Exactly solvable pieces for the SU(3) Heisenberg model on the ruby lattice, J = (1/4, 1)

SU(3) spins, each with three colours, sit on the infinite ruby lattice (3.4.6.4). Its 2D cell has six sites (A1 to A6), and A4(0,1) is A4 shifted by (0,1) cells. Each cell's twelve bonds form two symmetry classes:
class 1, J₁ = 1/4: A1–A3, A1–A6, A2–A4, A2–A5, A3–A6, A4–A5 (making triangles)
class 2, J₂ = 1: A1–A2, A1–A4(0,1), A2–A3(−1,0), A3–A5(0,1), A4–A6(−1,0), A5–A6 (making hexagons)
H = Σ J Pᵢⱼ counts each bond once, and Pᵢⱼ swaps two sites' colours. Bound the ground-state energy per site, e.

Decimal bounds are rounded outwards (lower ones down, upper ones up). Gaps and percentages come from the printed numbers.

Let pₖ be the mean of ⟨P⟩ over class k. The classes have 1 and 1 bonds per site, so e = (1/4)p₁ + p₂. An operator inequality on a small piece, averaged over its symmetry copies, constrains p₁ and p₂ in any state. Minimizing e under such constraints gives a lower bound. A piece's sites are numbered as listed. The sum C of all swaps within a set equals Σ (column − row) over the boxes of its Young diagram, which has at most three rows, and subsets' diagrams combine by the Littlewood–Richardson rule. Diagrams are given by row lengths, in the order of the C terms.

Single bonds allow −1 ≤ p₁, p₂ ≤ 1, so e ≥ −5/4, with the optimum p = (−1, −1).

Stars.
(a) On the three-arm star {A1, A2, A3, A4(0,1)}, P₁₂+P₁₃+P₁₄ = C(1…4) − C(2…4) has minimum −2, at [2,1,1] [2,1] (C = −2, 0), and next −1, at [3,1] [3] (C = 2, 3). Its bonds 1–3 (class 1) and 1–2, 1–4 (class 2) give p₁ + 2p₂ ≥ −2, which the last optimum's −3 violates.
By p₂ ≥ −1 and (a), e = (1/2)p₂ + (1/4)(p₁ + 2p₂) ≥ −1/2 − 1/2 = −1, now at p = (0, −1).

Simplices gain nothing, as p = (0, −1) still satisfies the one inequality kept for these pieces: 3p₁ ≥ −3, from equal weights on the triangle {A1, A3, A6}.

Complete multipartite pieces.
(b) On the square {A1, A5, A2, A6} (opposite corners first), P₁₃+P₁₄+P₂₃+P₂₄ = C(1…4) − C(3,4) − C(1,2) has minimum −2, at [2,1,1] [2] [1,1] (C = −2, 1, −1) and [2,2] [2] [2] (C = 0, 1, 1), up to swapping like groups of sites, and next 0, for example at [2,1,1] [1,1] [1,1] (C = −2, −1, −1). Its bonds 1–4, 2–3 (class 1) and 1–3, 2–4 (class 2) give 2p₁ + 2p₂ ≥ −2, which the last optimum's −2 just meets.
They gain nothing, as p = (0, −1) still satisfies the one inequality kept for these pieces.

Pieces with weighted inner bonds gain nothing, as p = (0, −1) still satisfies all 4 inequalities kept for these pieces, which aren't listed here.

Trial states give upper bounds.
A group of n sites, antisymmetrized in n colours, has P = −1 inside. Between groups of n and m sites with s colours in common, ⟨P⟩ = s/(nm).
Colour {A1, A2} with 1,2, {A3, A5(0,1)} with 1,3 and {A4, A6(−1,0)} with 2,3, and repeat in every cell. Then p₁ = 1/4 and p₂ = (3 × (−1) + 3 × 1/4)/6 = −3/8, so e ≤ −5/16 = −0.3125.
Colour {A1, A2, A3(−1,0)} with 1,2,3 and {A4, A5(−1,0), A6(−1,0)} with 1,2,3, and repeat in every cell. Then p₁ = 1/3 and p₂ = (4 × (−1) + 2 × 1/3)/6 = −5/9, so e ≤ −17/36 < −0.4722.
Random colours have e = 5/12, and the second state gains 8/9 on that.

Each row keeps the pieces above it, except in the last column. Gaps run from the exact fractions above to the −17/36 of the second state, relative to that gain.
pieces added | inequalities kept for these pieces (the strongest for each left side) | e ≥ | gap | e ≥ from these and single bonds
single bonds | 4 | −1.2500 | 88% | −1.2500
stars | 5 | −1.0000 | 59% | −1.0000
simplices | 1 | −1.0000 | 59% | −1.2500
complete multipartite pieces | 1 | −1.0000 | 59% | −1.0000
pieces with weighted inner bonds | 4 | −1.0000 | 59% | −1.2500
The last column also rests on:
  for complete multipartite pieces, e = (3/4)p₂ + (1/8)(2p₁ + 2p₂) ≥ −3/4 − 1/4 = −1
Of the inequalities kept in all rows together, eight aren't printed above, as no bound in the table needs them.

So −1.0000 ≤ e ≤ −0.4722. The second state leaves slack 4/9 in p₂ ≥ −1 and 11/9 in (a). Multiplied by 1/2 and 1/4, that is 42% and 58% of the gap of 19/36. With e ≤ −17/36, single bonds and the lettered inequalities force p₁ ≥ −0.704; p₂ ≤ −0.296. Separable pairs have p₂ ≥ 0, so there are entangled bonds in class 2.

Varying J₁ alone needs no new inequality. The bound is then a broken line:
J₁ | optimal p | e ≥
0 to 1 | (0, −1) | −1
1 to 2 | (−1, 0) | −J₁